How much charge puts NeLi¹²⁺'s 1sσ level at −800/9?

An electron in ℝ³ has H = −½Δ − λ(10/r_A + 3/r_B) in atomic units, with A and B fixed 0.15 apart. 1sσ is the lowest level with axial angular momentum 0. We enclose the coupling λ at which its energy is −800/9.

Bounds are rounded outwards (lower ones down, upper ones up), and the denominator ⟨P·WP⟩ is rounded down. Gaps come from the printed bounds.

Put ξ = (r_A+r_B)/0.15, η = (r_B−r_A)/0.15 and ψ = e^(−ξ)P(ξ,η). Times 2r_Ar_B, the equation becomes LP = λWP, with W = 1.95ξ + 1.05η ≥ 0.9 and
LP = −(ξ²−1)(P_ξξ − 2P_ξ) − 2ξ(P_ξ − P) − (1−η²)(P_ηη − P) + 2ηP_η.
L is symmetric for the weight e^(−2ξ), under which ξ and η are independent, with ⟨ξ⟩ = 3/2, ⟨ξ²⟩ = 5/2, ⟨η²⟩ = 1/3, ⟨η⁴⟩ = 1/5, ⟨η⁶⟩ = 1/7, ⟨η⁸⟩ = 1/9 and ⟨η¹⁰⟩ = 1/11.

λ is the lowest eigenvalue of this problem, and Temple's bound needs a floor ρ under the second. The values of 1/λ are the eigenvalues of the attraction relative to −½Δ + 800/9. For one charge Z they are (3/40)Z times 1 (once), 1/2, 1/3, …, from hydrogen's levels at m = 0. By Weyl's inequality, the sum's second is at most A's second plus B's first. So 1/λ₂ ≤ (3/4)(1/2) + (9/40)(1), and ρ = 5/3 will do. Adding the two top ones already gives λ ≥ 40/39.

L acts as
L(1) = 1 + 2ξ − η²,
L(η) = 3η + 2ξη − η³,
L(η²) = −2 + 7η² + 2ξη² − η⁴,
L(η³) = −6η + 13η³ + 2ξη³ − η⁵,
so P = 9 + 6η + 3η² + η³ has LP = 3 + 18ξ + 12η + 12ξη + 12η² + 6ξη² + 7η³ + 2ξη³ − 3η⁴ − η⁵ and WP = 17.55ξ + 9.45η + 11.7ξη + 6.3η² + 5.85ξη² + 3.15η³ + 1.95ξη³ + 1.05η⁴.
Then ⟨P·LP⟩/⟨P·WP⟩ ≈ 447.375/387.417, the mean, is between 1.1547 and 1.1548, so λ ≤ 1.1548. The residual f = LP − 1.15WP is
3 − 2.1825ξ + 1.1325η − 1.455ξη + 4.755η² − 0.7275ξη² + 3.3775η³ − 0.2425ξη³ − 4.2075η⁴ − η⁵.
Averaged over η, f² is about 16.838 − 21.243ξ + 6.7829ξ², and its exact coefficients give ⟨f²⟩ ≤ 1.94. The variance is at most ⟨f²/W⟩/⟨P·WP⟩, and W ≥ 0.9 puts that under 1.94/(0.9×387.417) ≤ 0.00557. Temple's bound, mean − variance/(ρ − mean), is λ ≥ 1.1547 − 0.00557/(5/3 − 1.1548) ≥ 1.143.

Goerisch's device recovers what W ≥ 0.9 wastes: for any polynomial w, ⟨f²/W⟩ ≤ 2⟨fw⟩ − ⟨Ww²⟩ + ⟨(f−Ww)²⟩/0.9. From 2.16 at w = 0, the best w of degrees (0,1) in ξ and η gives 2.02 (λ ≥ 1.1445), (1,2) gives 0.833 (λ ≥ 1.1504), (1,4) gives 0.725 (λ ≥ 1.1510), (2,6) gives 0.565 (λ ≥ 1.1518) and (4,8) gives 0.528 (λ ≥ 1.1520).

At w = 0, dropping any term but the 9 from 9 + 6η + 3η² + η³ leaves [0.67, 1.24] without 6η, [0.95, 1.17] without 3η² and [1.128, 1.156] without η³.

Lehmann's method maximizes Temple's bound over all P of given degrees in ξ and η, still with ρ = 5/3. The small w has the same degrees as P, and the large w, which the gap refers to, one more in ξ and two more in η. Each row raises whichever degree turns out to help more.
degrees | λ ≥ (small w) | λ ≥ (large w) | λ ≤ | gap/λ | time
(0,0) | 0.653 | 1.023 | 1.254 | 20% | 2 ms
(0,1) | 1.033 | 1.114 | 1.168 | 4.7% | 3 ms
(0,2) | 1.1358 | 1.1478 | 1.1553 | 0.65% | 6 ms
(0,3) | 1.1452 | 1.1514 | 1.1548 | 0.29% | 9 ms
(1,3) | 1.15281 | 1.15348 | 1.15392 | 0.038% | 30 ms
(2,3) | 1.15339 | 1.15368 | 1.15389 | 0.018% | 60 ms
(2,4) | 1.153772 | 1.153834 | 1.153875 | 0.0036% | 0.1 s
(3,4) | 1.1538487 | 1.1538626 | 1.1538724 | 0.00085% | 0.2 s
(4,4) | 1.1538612 | 1.1538675 | 1.1538721 | 0.00040% | 0.3 s

By scaling, charges 10 and 3 at the distance 0.15λ have the energy (−800/9)/λ². By the virial theorem, distance times energy falls as they part, so NeLi¹²⁺ at 0.15 has 1sσ above (−800/9)/1.153867 ≥ −77.04.